Bounds on the charge gap of a C₁₂H₁₂ non-Kekulé diradical with one pentagon in the Hubbard model

The molecule is C₁₂H₁₂, with the SMILES [CH2]C([CH2])=CC=CC=C1C=CC=C1. Its 12 carbons, numbered in that order, have one π orbital each, and the 12 bonds are 1–2–3, 4–5–…–12, 2–4 and 8–12. The Hamiltonian is H = −t Σ hᵢⱼ + U Σ nᵢ↑nᵢ↓, where hᵢⱼ = Σσ (c†ᵢσ cⱼσ + h.c.) hops along a bond. Here t = 1 and U = 4, so energies are in units of t.

E(N) is the lowest energy of this finite lattice model with N π electrons and any spin. We bound Δ = E(13) + E(11) − 2E(12), the model's ionization energy less its electron affinity.

Bounds are rounded outwards (lower ones down, upper ones up). Differences and percentages come from the printed numbers.

The Hückel levels are −2.1754, −1.9142, −1.4589, −0.9089, −0.6180, −0.2743, 0, 0.5353, 1.3083, 1.6180, 1.8524 and 2.0358, so 12 free electrons close a shell below a gap of 0.2743. Atom by atom, the frontier orbitals are (0.24, 0.07, 0.24, −0.47, −0.20, 0.42, 0.31, −0.33, −0.20, 0.28, 0.28, −0.20) at −0.2743 and (0.71, 0, −0.71, 0, 0, 0, 0, 0, 0, 0, 0, 0) at 0.

energy | N = 11 | N = 12 | N = 13 | second difference
free electrons | −14.4251 | −14.6994 | −14.6994 | 0.2743
least interaction energy | 0 | 0 | 4 | 4
best determinant found (upper bounds) | −6.293 | −5.236 | −2.543 | 1.636
Lanczos vector (upper bounds) | −7.671 | −6.524 | −4.158 | 1.219

The Lanczos vectors have spins 1/2, 1 and 1/2. To prove Δ > 0, lower bounds on E(11) and E(13) must add up to more than 2×(−6.524) = −13.048. For each N we minimize ⟨H⟩ over moments for which ⟨A†B⟩ is a positive semidefinite matrix and ⟨A†(Σnᵢ − N)⟩ = 0, averaging over the four permutations of the atoms that preserve H, and verify the dual solution in interval arithmetic. For N = 11 and 13 every multiplet has a member with total Sᶻ = ½, so that is fixed too. Rung 0 draws A and B from 1, cᵢσ, nᵢ, nᵢ↑nᵢ↓, cᵢ↑cᵢ↓ and the spins Sᵢ, and each later rung adds a family, all together with adjoints, spin-rotated images and i ↔ j.

rung | added | most moments | seconds | E(11) ≥ | E(12) ≥ | E(13) ≥ | Δ ≥ | Δ ≤
0 | – | 538 | 0.8 | −14.252 | −14.253 | −10.699 | −11.903 | 16.677
1 | nᵢ↓cᵢ↑ on the 12 atoms | 772 | 1.1 | −9.250 | −7.932 | −5.352 | −1.554 | 4.035
2 | Sᶻᵢcⱼ↑ + S⁻ᵢcⱼ↓ on the 12 bonds | 1596 | 6.3 | −8.497 | −7.172 | −4.715 | −0.164 | 2.515
3 | Sᶻᵢcₖ↑ + S⁻ᵢcₖ↓ on the 14 pairs i, k two bonds apart | 3114 | 36 | −8.279 | −6.883 | −4.463 | 0.306 | 1.937
4 | c†ᵢσ cⱼσ′ and cᵢσ cⱼσ′ on the 12 bonds | 4174 | 77 | −8.273 | −6.879 | −4.456 | 0.319 | 1.929

Rung 3 is the first to prove Δ > 0. By the last, 12 electrons are favoured over both 11 and 13 for every chemical potential between −6.524 + 8.273 = 1.749 and −4.456 + 6.524 = 2.068. From rung 3 on, the interaction provably widens the free gap of 0.2743. The last brackets on the three energies are 0.602, 0.355 and 0.298 wide, which makes that on Δ 1.610 wide, or 132% of the trial states' |Δ|.

Rung 2 gives these bounds when it is told less about the sector.

rung 2 with | E(11) ≥ | E(12) ≥ | E(13) ≥ | Δ ≥ | Δ ≤
no condition on Sᶻ | −8.519 | −7.172 | −4.757 | −0.228 | 2.515
only ⟨Σnᵢ⟩ = N | −8.519 | −7.172 | −4.757 | −0.228 | 2.515

These are some of the last rung's uncertified moments, with the symmetry-averaged trial states' in brackets.

moment | N = 11 | N = 12 | N = 13
⟨n₁⟩ | 0.944 (0.957) | 0.999 (1.000) | 1.027 (1.004)
⟨n₂⟩ | 0.918 (0.930) | 0.999 (0.999) | 1.040 (1.007)
⟨n₄⟩ | 0.907 (0.829) | 0.999 (0.998) | 1.050 (1.024)
⟨n₅⟩ | 0.907 (0.874) | 0.999 (0.997) | 1.046 (1.022)
⟨n₆⟩ | 0.906 (0.809) | 0.997 (0.994) | 1.067 (1.061)
⟨n₇⟩ | 0.896 (0.877) | 0.993 (0.982) | 1.065 (1.050)
⟨n₈⟩ | 0.900 (0.852) | 0.996 (0.984) | 1.143 (1.185)
Σ⟨nᵢ↑nᵢ↓⟩ | 0.810 (0.932) | 1.107 (1.138) | 1.890 (1.976)

For other values of U rung 2 gives:

U | E(11) | E(12) | E(13) | Δ ≥ | trial Δ | Δ ≤
1 | [−12.129, −11.998] | [−11.964, −11.788] | [−11.576, −11.496] | −0.129 | 0.082 | 0.434
2 | [−10.559, −10.136] | [−9.941, −9.583] | [−8.932, −8.699] | −0.325 | 0.331 | 1.047
8 | [−6.421, −5.332] | [−4.338, −3.724] | [1.498, 2.334] | 2.525 | 4.450 | 5.678
16 | [−4.891, −3.817] | [−2.307, −1.939] | [11.097, 11.998] | 10.084 | 12.059 | 12.795